The three lowest ¹Pᵉ levels of Li⁺, with all forces screened at κ = 0.08

Two electrons move in continuous space around a fixed nucleus of charge 3. In atomic units,
H = p₁²/2 + p₂²/2 − 3exp(−0.08r₁)/r₁ − 3exp(−0.08r₂)/r₂ + exp(−0.08r₁₂)/r₁₂.
The ¹Pᵉ sector has L = 1, even parity and symmetry in the positions of 1 and 2. It has no s orbitals, so its continuum starts at E∞, the screened 2p energy of Li²⁺. Enclose its lowest levels E₁ ≤ E₂ ≤ E₃, relative to the binding energies Bₖ = E∞ − Eₖ, taking the bound on E₄ from a homotopy.

Bounds and the final ranges are rounded outwards (lower ends down, upper ends up), but Ritz values along the path to the nearest. Gaps, shortfalls and margins come from the printed numbers, unless stated otherwise.

The start. Dropping exp(−0.08r₁₂)/r₁₂ leaves H(0), two electrons in −3exp(−0.08r)/r. Counting nodes in interval arithmetic gives −0.90024013055 ≤ E∞ ≤ −0.90024013047. Every other orbital with l ≥ 1 lies above −0.30, and twice that exceeds E∞, so below E∞ one electron stays in 2p. Screening raises a level by between 0 and 0.24:
orbital | Coulomb | screened ≥ | Coulomb + 0.24
3p | −0.5000000 | −0.2958657 | −0.2600000
4p | −0.2812500 | −0.1025656 | −0.0412500
5p | −0.1800000 | −0.0296168 | 0.0600000
6p | −0.1250000 | −0.0040892 | 0.1150000
There is no 7p level below −0.0001.
Adding E∞, the lowest ¹Pᵉ levels of H(0) are at least −1.196106 (2p3p), −1.002806 (2p4p), −0.929857 (2p5p), −0.904330 (2p6p) and −0.900341 (all the rest).

The homotopy. H(t) = H(0) + t exp(−0.08r₁₂)/r₁₂ increases with t, so a lower bound on a level holds for all later t. Each step picks a t at which level j is still under the known bound ρ on level j + 1, and bounds level j by Temple's inequality, Eⱼ ≥ ⟨H⟩ − σ²/(ρ − ⟨H⟩), for a function of 81 terms with variance σ². It starts from H(0)'s level 5, and rounds each bound down:
t | known | ⟨H(t)⟩ | σ² | new
0.53 | E₅ ≥ −0.900341 | −0.9005189 | 2.814e-8 | E₄ ≥ −0.900678
So the index falls from 5 to 4.

The lowest Ritz values along the path, in the homotopy's space of 81 terms, with – for those above E∞:
t | E₁ | E₂ | E₃ | E₄
0 | −1.196105 | −1.002804 | −0.929856 | −0.904329
0.25 | −1.154656 | −0.983064 | −0.921529 | −0.902034
0.5 | −1.115553 | −0.965282 | −0.914565 | −0.900628
0.75 | −1.078853 | −0.949486 | −0.908960 | –
1 | −1.044636 | −0.935712 | −0.904711 | –

Temple and Lehmann. Take the bound on E₄ as ρ = −0.900678. No level lies between E₃ and ρ, so (H − E₃)(H + 0.900678) ≥ 0. Any ψ with ⟨H⟩ < −0.900678 and variance σ² then gives E₃ ≥ ⟨H⟩ − σ²/(−0.900678 − ⟨H⟩). Temple's bound uses the third Rayleigh–Ritz function, and Lehmann's the function that maximizes the right-hand side, among
ψ = AP(Ω) exp(−1.5r₁ − 0.18r₂) + AP(Ω − 2) exp(−2.2r₁ − 2.2r₂) + (1 ↔ 2),
where wⱼ = xⱼ + iyⱼ, A = w₁z₂ − z₁w₂, and each P(n) is any polynomial of degree n in r₁, r₂, r₁₂ (absent for n < 0). The table gives the Ritz upper bound, that function's variance, the two lower bounds, and the gap from Lehmann to Ritz.
Ω | terms | Ritz | σ² | Temple | Lehmann | gap/B₃ | seconds
1 | 4 | −0.1838 | 0.126 | – | – | – | 0.1
2 | 10 | −0.90217 | 1.34e-4 | −0.992 | −0.924 | 4.9 | 0.2
3 | 21 | −0.90311 | 1.23e-4 | −0.954 | −0.918 | 3.3 | 0.5
4 | 38 | −0.90418 | 1.09e-4 | −0.936 | −0.9130 | 2.0 | 0.8
5 | 63 | −0.90456 | 8.10e-5 | −0.926 | −0.9103 | 1.3 | 2
6 | 97 | −0.90468 | 4.49e-5 | −0.916 | −0.9076 | 0.65 | 3
7 | 142 | −0.90470 | 1.84e-5 | −0.9093 | −0.9059 | 0.27 | 6
8 | 199 | −0.90471 | 5.91e-6 | −0.9062 | −0.90504 | 0.074 | 10
Up to Ω = 1 the Ritz value exceeds −0.900678, so no lower bound is given. Interval arithmetic certifies −0.90504 ≤ E₃ ≤ −0.90471, and the upper bound gives the scale B₃ ≈ 0.00447.

Uncertified moments of three trial functions for E₃, where a cusp is the mean logarithmic slope of ψ/A at contact:
function | Ritz, Ω = 3 | Lehmann, Ω = 3 | Ritz, Ω = 8
⟨r₁⟩ = ⟨r₂⟩ | 14.40 | 16.33 | 13.18
⟨r₁₂⟩ | 27.18 | 31.03 | 24.76
⟨1/r₁₂⟩ | 0.04210 | 0.03464 | 0.05079
cusp in r₁ (Kato's value: −1.5) | −1.501 | −1.499 | −1.501

Level 2. The lower bound on E₃, rounded down, now serves as ρ = −0.9051, with
ψ = AP(Ω) exp(−1.5r₁ − 0.5r₂) + AP(Ω − 2) exp(−2.2r₁ − 2.2r₂) + (1 ↔ 2).
Ω | terms | Ritz | σ² | Temple | Lehmann | gap/B₂ | seconds
1 | 4 | −0.903 | 0.0246 | – | – | – | 0.1
2 | 10 | −0.93534 | 8.99e-5 | −0.9384 | −0.9381 | 0.078 | 0.2
3 | 21 | −0.93556 | 1.53e-4 | −0.9406 | −0.93643 | 0.025 | 0.5
4 | 38 | −0.935708 | 3.09e-6 | −0.93581 | −0.935738 | 8.5e-4 | 0.9
5 | 63 | −0.9357117 | 9.95e-7 | −0.935745 | −0.9357184 | 1.9e-4 | 2
6 | 97 | −0.93571225 | 1.16e-7 | −0.9357161 | −0.9357133 | 3.0e-5 | 3
7 | 142 | −0.935712287 | 9.39e-9 | −0.93571260 | −0.93571240 | 3.2e-6 | 6
8 | 199 | −0.9357122899 | 1.06e-9 | −0.935712325 | −0.9357122988 | 2.5e-7 | 10
Up to Ω = 1 the Ritz value exceeds −0.9051, so no lower bound is given. So −0.9357122988 ≤ E₂ ≤ −0.9357122899, and the upper bound gives the scale B₂ ≈ 0.03547.

A certificate of 9 terms:
ψ = (1 − 1.01r₂ − 0.088r₁₂ + 0.198r₂² + 0.0125r₂r₁₂ − 0.0037r₁r₁₂ − 0.0131r₂³ + 0.000583r₁r₂r₁₂ + 0.000553r₂⁴) A exp(−1.5r₁ − 0.5r₂) + (1 ↔ 2)
has ⟨H⟩ ≈ −0.93557 and σ² ≈ 6.22e-5. Subtracting 6.22e-5/0.03047 gives E₂ ≥ −0.9377, which is 0.056 B₂ short of the upper bound. Refitting without each term in turn, with unrounded coefficients, multiplies the shortfall by 2.8, 4.2, 4.0, 2.8, 3.1, 1.2, 1.6, 1.3, 1.6.

Where the slack in E₂ is. By quadrature, each range of the larger distance holds these shares of the Ritz function's probability and variance:
max(r₁, r₂) | probability at Ω = 6 | σ² at Ω = 2 | σ² at Ω = 6
below 0.7 | < 0.1% | 0.3% | 22.3%
0.7 to 3 | 1.9% | 23.1% | 39.3%
3 to 10 | 28.8% | 45.5% | 27.6%
10 to 30 | 69.3% | 31.1% | 10.2%
above 30 | < 0.1% | < 0.1% | 0.6%

Level 1. The lower bound on E₂, rounded down, now serves as ρ = −0.936, with
ψ = AP(Ω) exp(−1.5r₁ − 0.87r₂) + AP(Ω − 2) exp(−2.2r₁ − 2.2r₂) + (1 ↔ 2).
Ω | terms | Ritz | σ² | Temple | Lehmann | gap/B₁ | seconds
0 | 1 | −0.9617 | 0.0761 | −4.0 | −4.0 | 21 | 0.08
1 | 4 | −1.0411 | 0.00291 | −1.069 | −1.052 | 0.075 | 0.1
2 | 10 | −1.04442 | 2.54e-4 | −1.0468 | −1.04496 | 0.0037 | 0.2
3 | 21 | −1.044626 | 2.20e-5 | −1.04483 | −1.044647 | 1.5e-4 | 0.6
4 | 38 | −1.04463602 | 6.07e-7 | −1.0446417 | −1.0446372 | 8.2e-6 | 1
6 | 97 | −1.044636252 | 4.57e-9 | −1.044636295 | −1.044636279 | 1.9e-7 | 4
So −1.044636279 ≤ E₁ ≤ −1.044636252, and the upper bound gives the scale B₁ ≈ 0.1444.

A certificate of 8 terms:
ψ = (1 + 0.68r₁ + 0.19r₂² − 0.19r₁r₂ + 0.08r₂r₁₂ − 0.023r₁₂² + 0.016r₁r₂r₁₂ + 0.00083r₂⁴) A exp(−1.5r₁ − 0.87r₂) + (1 ↔ 2)
has ⟨H⟩ ≈ −1.044592 and σ² ≈ 2.85e-5. Subtracting 2.85e-5/0.108592 gives E₁ ≥ −1.04486, which is 0.0015 B₁ short of the upper bound. Refitted without each term in turn, the shortfall grows by factors of 9.0, 6.5, 25, 7.0, 6.0, 2.3, 6.4, 1.6.

What mattered for E₁. With the space at Ω = 4 restricted in one way at a time, the unrounded bounds lie this far from the unrounded Ritz value at Ω = 6, in units of B₁:
restriction | terms | Ritz above | Lehmann below
full space | 38 | 1.6e-6 | 6.0e-6
without exp(−2.2r₁ − 2.2r₂) | 35 | 3.0e-6 | 1.1e-5
no r₁₂ in P | 17 | 0.0065 | 0.056
even powers of r₁₂ in P | 24 | 1.7e-4 | 0.0056
P linear in r₁₂ | 28 | 3.3e-5 | 7.3e-4
P quadratic in r₁₂ | 34 | 2.0e-6 | 2.0e-5

What the starting level buys:
start at t = 0 | steps in t | E₄ ≥ | margin over E₃'s upper bound, in B₃
E₄ ≥ −0.90433 | none | −0.90433 | 0.085
E₅ ≥ −0.900341 | 0.53 | −0.900678 | 0.90

What follows. One unit of energy is about 27.211 eV, and the approximate values come from the lower ends. The last 2 columns show how far each lower bound falls short of the best upper one, divided by that level's scale.
k | Bₖ | ≈ Bₖ in eV | H(0) | Lehmann
1 | 0.144396121 to 0.144396149 | 3.93 | 1.0 | 1.9e-7
2 | 0.0354721593 to 0.0354721684 | 0.965 | 1.9 | 2.5e-7
3 | 0.00446 to 0.00480 | 0.121 | 5.6 | 0.074
Any fourth ¹Pᵉ level is bound by at most 0.00044.